Three-index conditions on a few orbitals: mercaptoacetylene (HCCSH), (8e, 7o)

The model geometry is planar Cs, with these bond lengths in Å: C1–C2 1.21; C2–S 1.69; C1–H1 1.07; S–H2 1.34. Angles: C2–C1–H1 180°, C1–C2–S 180°, H2–S–C2 99°. H is the Coulomb Hamiltonian of 8 electrons in the 7 natural orbitals of a ¹A′ CASSCF/cc-pVDZ solution, with 11 inner orbitals (10 a′, 1 a″) kept full. This finite model is defined by its integrals in double precision, and its lower bounds say nothing about the continuum.

Orbitals (Cs labels; main atomic weights):
1 (a″): S 3pπ
2 (a′): σ(C1–H1); H1 1s 41%, C1 2p 30%
3 (a″): π(C1–C2); C1 2p 53%, C2 2p 46%
4 (a′): in-plane π(C1–C2); C2 2p 52%, C1 2p 48%
5 (a′): in-plane π*(C1–C2); C1 2p 52%, C2 2p 45%
6 (a″): π*(C1–C2); C2 2p 49%, C1 2p 47%
7 (a′): σ*(C1–H1); H1 1s 56%, C1 2s 25%

The determinant Φ with occupations |2222000⟩ lies at −474.3539 hartree. E is H's lowest singlet eigenvalue, in millihartree (mEh) from there, and −E will be called the correlation energy. On which orbitals must T1 and T2′ be imposed to mend the DQG lower bound?

Energy bounds are rounded outwards (lower ones down, upper ones up). The gaps and percentages that follow come from the printed numbers.

⟨H⟩ is linear in the one- and two-electron density matrices (the moments), so its minimum under conditions that every state obeys is a lower bound, here certified in interval arithmetic. The minimizing moments are called the optimum. With annihilators a, occupations n = a†a and their total N, ⟨B†B⟩ ≥ 0 for any linear combination B of monomials aa (D), a†a† (Q) or a†a (G). For aaa (T1) or a†aa (T2), the three-electron terms cancel in ⟨B†B + BB†⟩ ≥ 0. T2′ is ⟨B†B + CC†⟩ ≥ 0, where C is of type a†aa and B adds single annihilators to it. The moments are spin-invariant, and obey the sum rules ⟨X(N − 8)⟩ = ⟨XS_z⟩ = 0 for X = 1 or a†a.

Full CI (254 ¹A′ functions) gives a state Ψ with the leading weights |2222000⟩ 0.930, |2211110⟩ 0.022, |2220200⟩ 0.017, |2202020⟩ 0.016, |2022002⟩ 0.0068, |2112011⟩ 0.0021 and occupations 2.000, 1.980, 1.940, 1.937, 0.064, 0.061, 0.019. Ψ proves E ≤ −90.334 and is numerically exact, so a lower bound's gap to that is its own slack. DQG gives E ≥ −97.60 in 0.2 s, a gap of 7.266 mEh, or 8.0% of the correlation energy.

Restricted to k orbitals, T1 and T2′ are matrices with one row for each operator, or k(2k² − k + 1) spin-adapted rows. The DQG optimum, with (uncertified) occupations 1.999, 1.976, 1.932, 1.929, 0.071, 0.068, 0.023, violates them by over 10⁻⁵ on 7 of the 21 pairs, 25 of the 35 triples and 33 of the 35 quadruples of orbitals. An eigenvalue is the least value of a condition's mean square over B with coefficients of norm 1. Each line below adds the conditions on one of the most violated sets to DQG, or on all sets of a size at once, as separate matrices.
orbitals | rows | lowest eigenvalue | E ≥ | DQG gap closed
{2,5} | 14 | −0.0017 | −97.56 | 0.6%
{2,6} | 14 | −0.0014 | −97.57 | 0.4%
{2,4,7} | 48 | −0.0028 | −97.29 | 4.3%
{2,5,7} | 48 | −0.0024 | −97.25 | 4.8%
{2,3,5} | 48 | −0.0022 | −97.52 | 1.1%
{2,4,5,7} | 116 | −0.0056 | −95.28 | 32%
{2,3,6,7} | 116 | −0.0052 | −95.46 | 29%
{3,4,5,6} | 116 | −0.0043 | −97.06 | 7.4%
{1,2,4,7} | 116 | −0.0029 | −97.29 | 4.3%
all pairs | 294 | – | −97.41 | 2.6%
all triples | 1680 | – | −96.73 | 12%
all quadruples | 4060 | – | −93.38 | 58%

Now grow the best of those quadruples, 2 [σ(C1–H1)], 4 [in-plane π(C1–C2)], 5 [in-plane π*(C1–C2)] and 7 [σ*(C1–H1)], by adding each time the orbital that exposes the lowest eigenvalue. The DQG optimum violates T1 on the set. Take B₁ = a₇↓a₇↑a₄↑ and B₂ = a₇↓a₅↑a₂↑ (braces are anticommutators).
rounded mean of | Ψ | DQG
{B₁†, B₁} = n₄↑n₇↑n₇↓ + (1−n₄↑)(1−n₇↑)(1−n₇↓) = 1 − n₄↑ − n₇↑ − n₇↓ + n₄↑n₇↑ + n₄↑n₇↓ + n₇↑n₇↓ | 0.0370 | 0.0409
{B₂†, B₂} = n₂↑n₅↑n₇↓ + (1−n₂↑)(1−n₅↑)(1−n₇↓) | 0.0021 | −0.0004
{B₁†, B₂} = [n₇↓ + (1−n₇↓)]a†₄↑a†₇↑a₅↑a₂↑ = a†₄↑a†₇↑a₅↑a₂↑ | 0.0072 | 0.0090
The last column's −0.0004 for B₂ is already impossible, and the cross term makes it worse. For B = B₁ − 3B₂, ⟨B†B + BB†⟩ = 0.0409 − 9×0.0004 − 6×0.0090 = −0.0167, against 0.0127 in Ψ.
The DQG optimum violates T2′ on the set. Take B₁ = a†₅↓a₇↓a₇↑ and B₂ = a†₄↓a₇↑a₂↓.
rounded mean of | Ψ | DQG
{B₁†, B₁} = (1−n₅↓)n₇↑n₇↓ + n₅↓(1−n₇↑)(1−n₇↓) = n₅↓ − n₅↓n₇↑ − n₅↓n₇↓ + n₇↑n₇↓ | 0.0375 | 0.0405
{B₂†, B₂} = n₂↓(1−n₄↓)n₇↑ + (1−n₂↓)n₄↓(1−n₇↑) | 0.0025 | −0.0005
{B₁†, B₂} = −[n₇↑ + (1−n₇↑)]a†₄↓a†₇↓a₅↓a₂↓ = −a†₄↓a†₇↓a₅↓a₂↓ | −0.0072 | −0.0090
The last column's −0.0005 for B₂ is already impossible, and the cross term makes it worse. For B = B₁ + 3B₂, ⟨B†B + BB†⟩ = 0.0405 − 9×0.0005 − 6×0.0090 = −0.0180, against 0.0168 in Ψ. With 116 rows on {2,4,5,7} (0.5 s), E ≥ −95.28: 32% of the DQG gap is closed.

Adding orbital 1, 3 or 6 would expose an eigenvalue of −0.00011, −0.0021 or −0.0018, so 3 [π(C1–C2)] is next. The previous optimum violates T1 on the enlarged set. Take B₁ = a₅↓a₄↑a₃↑ and B₂ = a₅↑a₄↑a₃↓.
rounded mean of | Ψ | optimum
{B₁†, B₁} = n₃↑n₄↑n₅↓ + (1−n₃↑)(1−n₄↑)(1−n₅↓) = 1 − n₃↑ − n₄↑ − n₅↓ + n₃↑n₄↑ + n₃↑n₅↓ + n₄↑n₅↓ | 0.0069 | 0.0053
{B₂†, B₂} = n₃↓n₄↑n₅↑ + (1−n₃↓)(1−n₄↑)(1−n₅↑) | 0.0026 | 0.0007
{B₁†, B₂} = [n₄↑ + (1−n₄↑)]a†₃↑a†₅↓a₅↑a₃↓ = a†₃↑a†₅↓a₅↑a₃↓ | 0.0032 | 0.0044
In the last column the cross term's size exceeds the Cauchy–Schwarz limit √(0.0053×0.0007) = 0.0019. For B = B₁ − B₂, ⟨B†B + BB†⟩ = 0.0053 + 0.0007 − 2×0.0044 = −0.0028, against 0.0031 in Ψ.
The previous optimum violates T2′ on the enlarged set. For B = a†₃↓a₇↑a₂↑, {B†, B} = n₂↑(1−n₃↓)n₇↑ + (1−n₂↑)n₃↓(1−n₇↑) = n₃↓ − n₂↑n₃↓ + n₂↑n₇↑ − n₃↓n₇↑ has the mean 0.0012 in Ψ, but −0.0010 in that optimum. With 230 rows on {2,3,4,5,7} (0.7 s), E ≥ −94.85: 38% of the DQG gap is closed.

Adding orbital 1 or 6 would expose an eigenvalue of −0.00032 or −0.0063, so 6 [π*(C1–C2)] is next. The previous optimum violates T1 on the enlarged set. Take B₁ = a₇↓a₆↑a₂↑ and B₂ = a₆↓a₆↑a₃↑.
rounded mean of | Ψ | optimum
{B₁†, B₁} = n₂↑n₆↑n₇↓ + (1−n₂↑)(1−n₆↑)(1−n₇↓) = 1 − n₂↑ − n₆↑ − n₇↓ + n₂↑n₆↑ + n₂↑n₇↓ + n₆↑n₇↓ | 0.0022 | 0.0015
{B₂†, B₂} = n₃↑n₆↑n₆↓ + (1−n₃↑)(1−n₆↑)(1−n₆↓) | 0.0011 | 0.0003
{B₁†, B₂} = [n₆↑ + (1−n₆↑)]a†₂↑a†₇↓a₆↓a₃↑ = a†₂↑a†₇↓a₆↓a₃↑ | −0.0006 | −0.0020
In the last column the cross term's size exceeds the Cauchy–Schwarz limit √(0.0015×0.0003) = 0.0007. For B = B₁ + B₂, ⟨B†B + BB†⟩ = 0.0015 + 0.0003 − 2×0.0020 = −0.0022, against 0.0021 in Ψ.
The previous optimum violates T2′ on the enlarged set. Take B₁ = a†₂↓a₇↑a₃↑, B₂ = a†₂↓a₆↑a₂↑ and B₃ = a†₃↓a₆↑a₃↑.
rounded mean of | Ψ | optimum
{B₁†, B₁} = (1−n₂↓)n₃↑n₇↑ + n₂↓(1−n₃↑)(1−n₇↑) = n₂↓ − n₂↓n₃↑ − n₂↓n₇↑ + n₃↑n₇↑ | 0.0362 | 0.0362
{B₂†, B₂} = n₂↑(1−n₂↓)n₆↑ + (1−n₂↑)n₂↓(1−n₆↑) | 0.0023 | 0.0018
{B₃†, B₃} = n₃↑(1−n₃↓)n₆↑ + (1−n₃↑)n₃↓(1−n₆↑) | 0.0028 | 0.0015
{B₁†, B₂} = [(1−n₂↓) + n₂↓]a†₃↑a†₇↑a₆↑a₂↑ = a†₃↑a†₇↑a₆↑a₂↑ | −0.0072 | −0.0086
{B₁†, B₃} = −[n₃↑ + (1−n₃↑)]a†₃↓a†₇↑a₆↑a₂↓ = −a†₃↓a†₇↑a₆↑a₂↓ | 0.0056 | 0.0074
{B₂†, B₃} = [n₆↑ + (1−n₆↑)]a†₂↑a†₃↓a₃↑a₂↓ = a†₂↑a†₃↓a₃↑a₂↓ | −0.0011 | −0.0003
For B = B₁ + 2B₂ − 2B₃, the last column gives ⟨B†B + BB†⟩ = 0.0362 + 4×0.0018 + 4×0.0015 − 4×0.0086 − 4×0.0074 + 8×0.0003 = −0.0122, against 0.0142 in Ψ. With 402 rows on {2,3,4,5,6,7} (1.4 s), E ≥ −91.683: 81% of the DQG gap is closed.

Orbital 1 [S 3pπ] comes last. With 644 rows on {1,2,3,4,5,6,7} (3.2 s), E ≥ −91.004: 91% of the DQG gap is closed, and 0.670 mEh (0.74% of the correlation energy) is left.

Leaving one orbital out loses part of the full gain, from DQG to T1 and T2′ on all orbitals:
orbital | occupation in Ψ | E ≥ | share of the full gain lost
1 [S 3pπ] | 2.000 | −91.683 | 10%
2 [σ(C1–H1)] | 1.980 | −95.95 | 75%
3 [π(C1–C2)] | 1.940 | −94.47 | 53%
4 [in-plane π(C1–C2)] | 1.937 | −94.37 | 51%
5 [in-plane π*(C1–C2)] | 0.064 | −94.62 | 55%
6 [π*(C1–C2)] | 0.061 | −94.70 | 56%
7 [σ*(C1–H1)] | 0.019 | −95.54 | 69%

So 6 of the 7 orbitals, with 62% of the rows, bring 90% of what all 7 gain.